Casimir bounds for Cu₁₀ as a 10-site fragment of the kagome lattice

All 10 sites are Cu²⁺ (s = 1/2). H = Σ J Sᵢ·Sⱼ over 12 bonds (model values, cm⁻¹):
J = 60 on 1–2, 1–3, 2–3, 3–4, 3–5, 4–5, 5–7, 5–8, 6–9, 7–8, 7–10, 8–9
Bound E₀, the lowest of its 1024 energies, by splitting H into solvable pieces.

Bounds are rounded outwards (lower ones down, upper ones up). Gaps, the slack and its shares come from the printed numbers.

If H is a sum of pieces, E₀ is at least the sum of their lowest eigenvalues. S(A) sums the spins on the sites A, so S(A)² = Σ s(s+1) + 2Σ Sᵢ·Sⱼ. Two such spins of sizes a and b, coupled to c (written a ⊗ b → c), have S(A)·S(B) = [c(c+1) − a(a+1) − b(b+1)]/2. Images are under (1 2).

Minimizing each bond, E₀ ≥ −12×60×(1/2)×(1/2 + 1) = −540. That would need S₃·S(1,2,4,5) = −4×0.75 = −3, below its minimum −1.5.

A star is a site with some of its neighbours. A linear program shares the couplings among stars:
  30 S₃·S(1,4,5) ≥ −30×(1/2)×(3/2 + 1) = −37.5; likewise S₃·S(2,4,5)
  60 S₅·S(4,7,8) ≥ −60×(1/2)×(3/2 + 1) = −75
  30 S₁·S(2,3) ≥ −30×(1/2)×(1 + 1) = −30; likewise S₂·S(1,3)
  60 S₇·S(8,10) ≥ −60×(1/2)×(1 + 1) = −60
  60 S₉·S(6,8) ≥ −60×(1/2)×(1 + 1) = −60
Pairs in several pieces get their full J: 2×30 = 60 on 1–2, 1–3, 3–4, 3–5 (and pairs equivalent by symmetry). So E₀ ≥ −2×37.5 − 75 − 2×30 − 60 − 60 = −330. No weights do better: ⟨Sᵢ·Sⱼ⟩ = −0.75 on 1–2, 3–4, 5–8, 6–9, 7–10; −0.25 on 1–3, 2–3, 3–5, 4–5, 5–7, 7–8, 8–9 obeys all such inequalities at this energy. But it makes S(1,2,3)² = 2.25 + 2×(−0.75 − 2×0.25) = −0.25, below its minimum 0.75.

Adding triangles:
  30 S(1,2,3)² ≥ 30×(1/2)×(3/2) = 22.5
  30 S(3,4,5)² ≥ 30×(1/2)×(3/2) = 22.5
  30 S(5,7,8)² ≥ 30×(1/2)×(3/2) = 22.5
  60 S₉·S(6,8) ≥ −60×(1/2)×(1 + 1) = −60
  60 S₇·S₁₀ ≥ −60×(1/2)×(1/2 + 1) = −45
Subtract the squares' s(s+1) terms, 270×0.75 = 202.5. So E₀ ≥ 22.5 + 22.5 + 22.5 − 60 − 45 − 202.5 = −240.

Any state's mean energy bounds E₀ from above. A collinear state with 3, 6, 7, 8 down frustrates 1–2, 4–5, 7–8 and gives −9×15 + 3×15 = −90. In a coupled state Sᵢ acts as gᵢS(A) (projection theorem), with g = 1 at first. Joining A to B adds the energy K times the product S(A)·S(B), where K = Σ J gᵢgⱼ over the bonds between them:
  S₆ with S₉, 1/2 ⊗ 1/2 → 0: product (0 − 0.75 − 0.75)/2 = −0.75, K = 60, energy −45.
  S₇ with S₁₀, 1/2 ⊗ 1/2 → 0: product (0 − 0.75 − 0.75)/2 = −0.75, K = 60, energy −45.
  S₁ with S₂, 1/2 ⊗ 1/2 → 0: product (0 − 0.75 − 0.75)/2 = −0.75, K = 60, energy −45.
  S₅ with S₈, 1/2 ⊗ 1/2 → 0: product (0 − 0.75 − 0.75)/2 = −0.75, K = 60, energy −45.
  S₃ with S₄, 1/2 ⊗ 1/2 → 0: product (0 − 0.75 − 0.75)/2 = −0.75, K = 60, energy −45.
So E₀ ≤ −5×45 = −225, with S = 0.

method | certified E₀ | relative gap to −233.0098
12 bonds | ≥ −540.00 | 132%
+ 34 stars | ≥ −330.00 | 42%
+ 3 triangles | ≥ −240.00 | 3.0%
+ mixtures of S(A)², S(B)², S(A)·S(B) (2 s) | ≥ −240.00 | 3.0%
SDP, ⟨O†O⟩ ≥ 0 for O linear in the spins (37 moments, <0.1 s) | ≥ −337.51 | 45%
SDP, O quadratic (471 moments, 0.3 s) | ≥ −233.0099 | <0.001%
collinear | ≤ −90.00 | 61%
coupled | ≤ −225.00 | 3.4%
diagonalization (blocks ≤ 90, <0.1 s) | −233.0099 to −233.0098 | 0

Uncertified ⟨Sᵢ·Sⱼ⟩, averaged over images, in the ground state (coupled state in brackets): −0.750 (−0.750) on 1–2, 0.000 (0.000) on 1–3, −0.750 (−0.750) on 3–4, 0.000 (0.000) on 3–5, 0.000 (0.000) on 4–5, −0.055 (0.000) on 5–7, −0.654 (−0.750) on 5–8, −0.655 (−0.750) on 6–9, 0.010 (0.000) on 7–8, −0.739 (−0.750) on 7–10, −0.290 (0.000) on 8–9. The last split's slack, −233.0098 + 240 = 6.9902, divides among its pieces by how far their means in that state (from unrounded correlations) exceed their minima:
piece | mean | minimum | share with images
60 S₉·S(6,8) | −56.7 | −60 | 47%
30 S(5,7,8)² | 25.56 | 22.5 | 44%
60 S₇·S₁₀ | −44.37 | −45 | 9%
30 S(1,2,3)² | 22.5 | 22.5 | 0%
30 S(3,4,5)² | 22.5 | 22.5 | 0%

Diagonalization finds S = 0 for the ground state. It puts other total spins, led by 1, above −215.77, so at least 17.2398 cm⁻¹ higher.